Order of two Bloch levels at Γ in a face-centred orthorhombic lattice with space group F222

A particle in the infinite continuum has H = −∇² + V, with

V = 0.3 C₁ − 0.4 C₂ + 0.2 C₃
C₁ = cos 2z
C₂ = sin x sin y sin z
C₃ = cos x cos y cos 3z

The coordinates are the phases bᵢ·r of the conventional cell's reciprocal basis, so ∇² = ∂x² + 1.5∂y² + 0.5∂z², with energies in units of ħ²b₁²/2m. Reciprocal vectors G = (h, j, l) have integer entries that are all even or all odd, and |G|² = h² + 1.5j² + 0.5l².

At Bloch vector k = (0, 0, 0), sector A is even under (x, y, z) → (−x, −y, z), and odd under (−x, y, −z). Sector B is even under (−x, −y, z) and (−x, y, −z). Bound their lowest levels, E_A and E_B, and Δ = E_B − E_A.

Bounds are rounded outwards (lower ones down, upper ones up). Percentages, and bounds on Δ for this V, come from the printed numbers.

Term by term V ≥ −(0.3×1 + 0.4×1 + 0.2×1) = −0.9, and subdividing the cell proves V ≥ v = −0.701.

Sector A has symmetrized waves of kinetic energy 2, 3, 3, …, of which eleven are needed.

function | kinetic energy t | mean square
f₁ = sin 2z | 2 | 1/2
f₂ = sin x sin y cos z | 3 | 1/8
f₃ = cos x cos y sin z | 3 | 1/8
f₄ = cos 2x sin 2z | 6 | 1/4
f₅ = sin x sin y cos 3z | 7 | 1/8
f₆ = cos 2y sin 2z | 8 | 1/4
f₇ = sin 4z | 8 | 1/2
f₈ = sin 2x sin 2y cos 2z | 12 | 1/8
f₉ = cos 2x cos 2y sin 2z | 12 | 1/8
f₁₀ = cos x cos y sin 5z | 15 | 1/8
f₁₁ = sin 2x sin 2y cos 4z | 18 | 1/8

C₁f₁ = (1/2) f₇
C₂f₁ = (1/2) f₂ − (1/2) f₅
C₃f₁ = −(1/2) f₃ + (1/2) f₁₀
Vf₁ = −0.2 f₂ − 0.1 f₃ + 0.2 f₅ + 0.15 f₇ + 0.1 f₁₀
C₁f₂ = (1/2) f₂ + (1/2) f₅
C₂f₂ = (1/8) f₁ − (1/8) f₄ − (1/8) f₆ + (1/8) f₉
C₃f₂ = (1/8) f₈ + (1/8) f₁₁
Vf₂ = −0.05 f₁ + 0.15 f₂ + 0.05 f₄ + 0.15 f₅ + 0.05 f₆ + 0.025 f₈ − 0.05 f₉ + 0.025 f₁₁

So f₁ has energy θ = 2, and squared couplings (after normalization) w₂ = 0.2²/4 = 0.01, w₃ = 0.1²/4 = 0.0025, w₅ = 0.2²/4 = 0.01, w₇ = 0.15² = 0.0225 and w₁₀ = 0.1²/4 = 0.0025. Orthogonal to f₁ and f₂, H ≥ t + v ≥ 3 − 0.701 = 2.299. So E = 1.9763 is a lower bound if the Schur complement of H − E on f₁ and f₂ is nonnegative. Each other function lowers that by at most the product of its couplings over t + v − E, which leaves 1/2 × [[a, b], [b, c]], with
a = 0.0237 − 0.0025/0.3227 − 0.01/4.3227 − 0.0225/5.3227 − 0.0025/12.3227 ≥ 0.0092
c = 0.293425 − 0.00125/3.3227 − 0.005625/4.3227 − 0.00125/5.3227 − (1/1280)/9.3227 − (1/6400)/15.3227 ≥ 0.29141
|b| = |−0.05 − 0.0075/4.3227| ≤ 0.05174
As a > 0 and ac ≥ b², E_A ≥ 1.9763. From above, f₁ + u f₂ has energy (2 − 0.1 u + 0.7875 u²)/(1 + 0.25 u²), and u = 0.17 gives E_A ≤ 1.9914.

Sector B starts at t = 0, 2, 3, …, of which eight are needed.

function | t | mean square
g₁ = 1 | 0 | 1
g₂ = cos 2z | 2 | 1/2
g₃ = cos x cos y cos z | 3 | 1/8
g₄ = sin x sin y sin z | 3 | 1/8
g₅ = cos x cos y cos 3z | 7 | 1/8
g₆ = sin x sin y sin 3z | 7 | 1/8
g₇ = cos 4z | 8 | 1/2
g₈ = cos x cos y cos 5z | 15 | 1/8

C₁g₁ = g₂
C₂g₁ = g₄
C₃g₁ = g₅
Vg₁ = 0.3 g₂ − 0.4 g₄ + 0.2 g₅
C₁g₂ = (1/2) g₁ + (1/2) g₇
C₂g₂ = −(1/2) g₄ + (1/2) g₆
C₃g₂ = (1/2) g₃ + (1/2) g₈
Vg₂ = 0.15 g₁ + 0.1 g₃ + 0.2 g₄ − 0.2 g₆ + 0.15 g₇ + 0.1 g₈

Here θ = 0, and w₂ = 0.3²/2 = 0.045, w₄ = 0.4²/8 = 0.02 and w₅ = 0.2²/8 = 0.005. Keeping g₁ and g₂, with E = −0.033 below 3 − 0.701:
a = 0.033 − 0.02/2.332 − 0.005/6.332 ≥ 0.02363
c = 1.0165 − 0.00625/2.332 − 0.005/6.332 − 0.01125/7.332 − 0.00125/14.332 ≥ 1.0114
|b| = |0.15 + 0.01/2.332| ≤ 0.15429
As a > 0 and ac ≥ b², E_B ≥ −0.033. From above, g₁ + u g₂ has energy (0.3 u + u²)/(1 + 0.5 u²), and u = −0.15 gives E_B ≤ −0.0222.

So far −2.0244 ≤ Δ ≤ −1.9985, which already puts B lower. Now let P project on a sector's n functions of least kinetic energy, listed above or not. Ritz's upper bound ignores the rest. Schur's lower bound keeps the couplings to them, but lowers V to −0.701 among them. Aronszajn's lowers W = V + 0.701 ≥ 0 to WP(PWP)⁻¹PW, and also bounds the second level, which Temple's inequality needs.

sector | n | Ritz (upper) | Schur | Aronszajn | Temple | (upper − best lower)/splitting | time
A | 1 | 2.000 | 1.956 | 1.959 | 1.841 | 2.0% | 4 ms
A | 3 | 1.9885 | 1.9809 | 1.9810 | 1.9435 | 0.37% | 4 ms
A | 8 | 1.98198 | 1.98176 | 1.98176 | 1.97896 | 0.011% | 4 ms
A | 21 | 1.9817780 | 1.9817759 | 1.9817759 | 1.9817402 | 0.00010% | 5 ms
B | 1 | 0.000 | −0.043 | −0.041 | −0.051 | 2.0% | 3 ms
B | 4 | −0.03019 | −0.03110 | −0.03109 | −0.03300 | 0.045% | 4 ms
B | 9 | −0.030963 | −0.031008 | −0.031008 | −0.031139 | 0.0022% | 4 ms
B | 24 | −0.03100409 | −0.03100432 | −0.03100432 | −0.03100601 | 1.1×10⁻⁵% | 5 ms

Hence −2.01278232 ≤ Δ ≤ −2.01277999, and B is lower. Among all the levels at this k (uncertified), E_A is band 2 and E_B is band 1.

First-order perturbation theory gives Δ = −2. Second order gives 2 − 0.0125/1 − 0.01/5 − 0.0225/6 − 0.0025/13 ≈ 1.98156 for A, which is provably too low, by about 0.011% of |Δ|. For B it gives 0 − 0.045/2 − 0.02/3 − 0.005/7 ≈ −0.02988, which is provably too high, by about 0.056% of |Δ|.

By Hellmann–Feynman, ⟨C⟩ is a level's slope in that term's amplitude. Every term has mean 0 in f₁ and g₁. The means in the converged states are uncertified, and the last column is proved.

term | mean in state A | in state B | Δ without the term
C₁ | −0.03 | −0.15 | [−2.00, −1.99]
C₂ | 0.06 | 0.04 | [−2.02, −2.01]
C₃ | −0.03 | −0.01 | [−2.02, −2.01]